Classical Heisenberg spins on the tetragonal hyperhoneycomb net, with J₁, J₁′ and J₂′

The infinite tetragonal hyperhoneycomb net has sites (0,1,−1), (0,0,0), (0,0,2), (1,0,3), repeated with periods (2,0,0), (0,2,0) and (1,1,6), with metric R² = 3x² + 3y² + z². Each site has a classical unit vector S in three dimensions, and H = Σ J Sᵢ·Sⱼ, counting each pair once, with couplings labelled by symmetry class.

class | R² | example | pairs per site
1 | 4 | (0,1,−1) to (0,0,0), Δz = ±1 | 1
1′ | 4 | (0,0,0) to (0,0,2), Δz = ±2 | 1/2
2′ | 12 | (0,0,0) to (0,2,0), ends share 1 class-1 neighbour | 1

Bound the ground-state energy per site, E₀, for (J₁, J₁′, J₂′) = (−3, 3, 1), (6, 1, 3), (5, −3, 1) and (−6, 1, 1).

Upper bounds given as decimals are rounded up. Gaps come from the printed bounds.

The Luttinger–Tisza method relaxes |S| = 1 on every site to ⟨|S|²⟩ = 1 on average. The energy is then a quadratic form in Fourier modes, so E₀ ≥ min λ(k), where λ is the lowest eigenvalue of Λ = ½ Σ J e^(ik·r), summed over the separations r from one sublattice to another. Here k·r = ux + vy + wz, and the sublattices are those of (0,0,0), (0,0,2), (1,0,3) and (0,1,−1). The nonzero upper entries are
Λ₁₁ = Λ₄₄ = J₂′ cos 2v
Λ₁₂ = Λ₃₄ = (1/2)J₁′ e^(2iw)
Λ₁₄ = (1/2)J₁(e^(i(v−w)) + e^(i(−v−w)))
Λ₂₂ = Λ₃₃ = J₂′ cos 2u
Λ₂₃ = (1/2)J₁(e^(i(u+w)) + e^(i(−u+w)))

Symmetric points of the zone, with some exact eigenvalues, are:
k₁ = (0°, 0°, 0°): (2J₂′ − 2J₁ − J₁′)/2, (J₁′ + 2J₂′ − 2J₁)/2, (2J₁ − J₁′ + 2J₂′)/2, (2J₁ + J₁′ + 2J₂′)/2
k₂ = (0°, 0°, 30°)
k₃ = (90°, 0°, 15°)
k₄ = (90°, 90°, 0°): (−J₁′ − 2J₂′)/2 (×2), (J₁′ − 2J₂′)/2 (×2)
k₅ = (90°, 90°, 15°): (−J₁′ − 2J₂′)/2 (×2), (J₁′ − 2J₂′)/2 (×2)

For (−3, 3, 1), in terms of each class's mean C = ⟨Sᵢ·Sⱼ⟩, the energy per site is E = −3C₁ + (3/2)C₁′ + C₂′ ≥ −11/2. A squared sum of the spins a, b, c, … of a cluster is never negative, and averaging it over the cluster's symmetry images constrains these means. Brackets give the classes of its pairs.
On the triangle a (0,1,−1), b (0,0,0), c (0,2,0) [ab, ac in class 1; bc in 2′], L₁ = ⟨|2b + 2c − 3a|²⟩ = 17 − 24C₁ + 8C₂′ ≥ 0. So E + 29/8 = (1/8)L₁ + (3/2)(1 + C₁′) ≥ 0.
In floating point, λ = −7/2, −2.3541, −3.0811, −5/2, −5/2 at the symmetric points. The least found is −29/8, at k = (41.4°, 41.4°, 0°).
Coplanar spins at azimuth k·r + φ on the site at r (one φ for each sublattice), with k = (41.4°, 41.4°, 0°), φ = (0°, 180°, 180°, 0°), all at polar angle 90° (as whenever none is given), have C = (0.75011107, −1, 0.12533323) and E ≤ −3.6249. So −29/8 ≤ E₀ ≤ −3.6249. Relative to the size of the upper bound, the gaps were 52% (bonds) and 0.0028% (squares, at the level of rounding). The lower bound used only ⟨|S|²⟩ = 1, so it holds for every mode. The uniform mode has eigenvalue −1/2, so at magnetization M, E ≥ −29/8 + (25/8)M², and a field h ≥ 25/4, which adds −hM, saturates the spins.

For (6, 1, 3), E = 6C₁ + (1/2)C₁′ + 3C₂′ ≥ −19/2.
On the sites of L₁, L₂ = ⟨|a + b + c|²⟩ = 3 + 4C₁ + 2C₂′ ≥ 0. So E + 5 = (3/2)L₂ + (1/2)(1 + C₁′) ≥ 0.
Here λ = −7/2, −3.0208, −7/2, −7/2, −7/2 at the symmetric points. The least found is −5, at k = (60°, 60°, 0°).
Coplanar spins with k = (60°, 60°, 0°), φ = (0°, 180°, 0°, 180°) have C = (−1/2, −1, −1/2) and E = −5. So E₀ = −5. The gaps were 90% (bonds) and 0 (squares).

For (5, −3, 1), E = 5C₁ − (3/2)C₁′ + C₂′ ≥ −15/2.
On the sites of L₁, ⟨|2a + b + c|²⟩ = 6 + 8C₁ + 2C₂′, so L₃ = 3 + 4C₁ + C₂′ ≥ 0. So E + 11/2 = L₃ + (1 + C₁) + (3/2)(1 − C₁′) ≥ 0.
Here λ = −11/2, −4.2202, −4.6213, −5/2, −5/2 at the symmetric points. The least found is −11/2, at k₁.
Collinear spins with k = (0°, 0°, 0°), φ = (0°, 0°, 180°, 180°) have C = (−1, 1, 1) and E = −11/2. So E₀ = −11/2. The gaps were 36% (bonds) and 0 (squares).

For (−6, 1, 1), E = −6C₁ + (1/2)C₁′ + C₂′ ≥ −15/2.
On the sites of L₁, ⟨|2a − b − c|²⟩ = 6 − 8C₁ + 2C₂′, so L₄ = 3 − 4C₁ + C₂′ ≥ 0. So E + 11/2 = L₄ + 2(1 − C₁) + (1/2)(1 + C₁′) ≥ 0.
Here λ = −11/2, −5.0208, −5.0616, −3/2, −3/2 at the symmetric points. The least found is −11/2, at k₁.
Collinear spins with k = (0°, 0°, 0°), φ = (0°, 180°, 180°, 0°) have C = (1, −1, 1) and E = −11/2. So E₀ = −11/2. The gaps were 36% (bonds) and 0 (squares).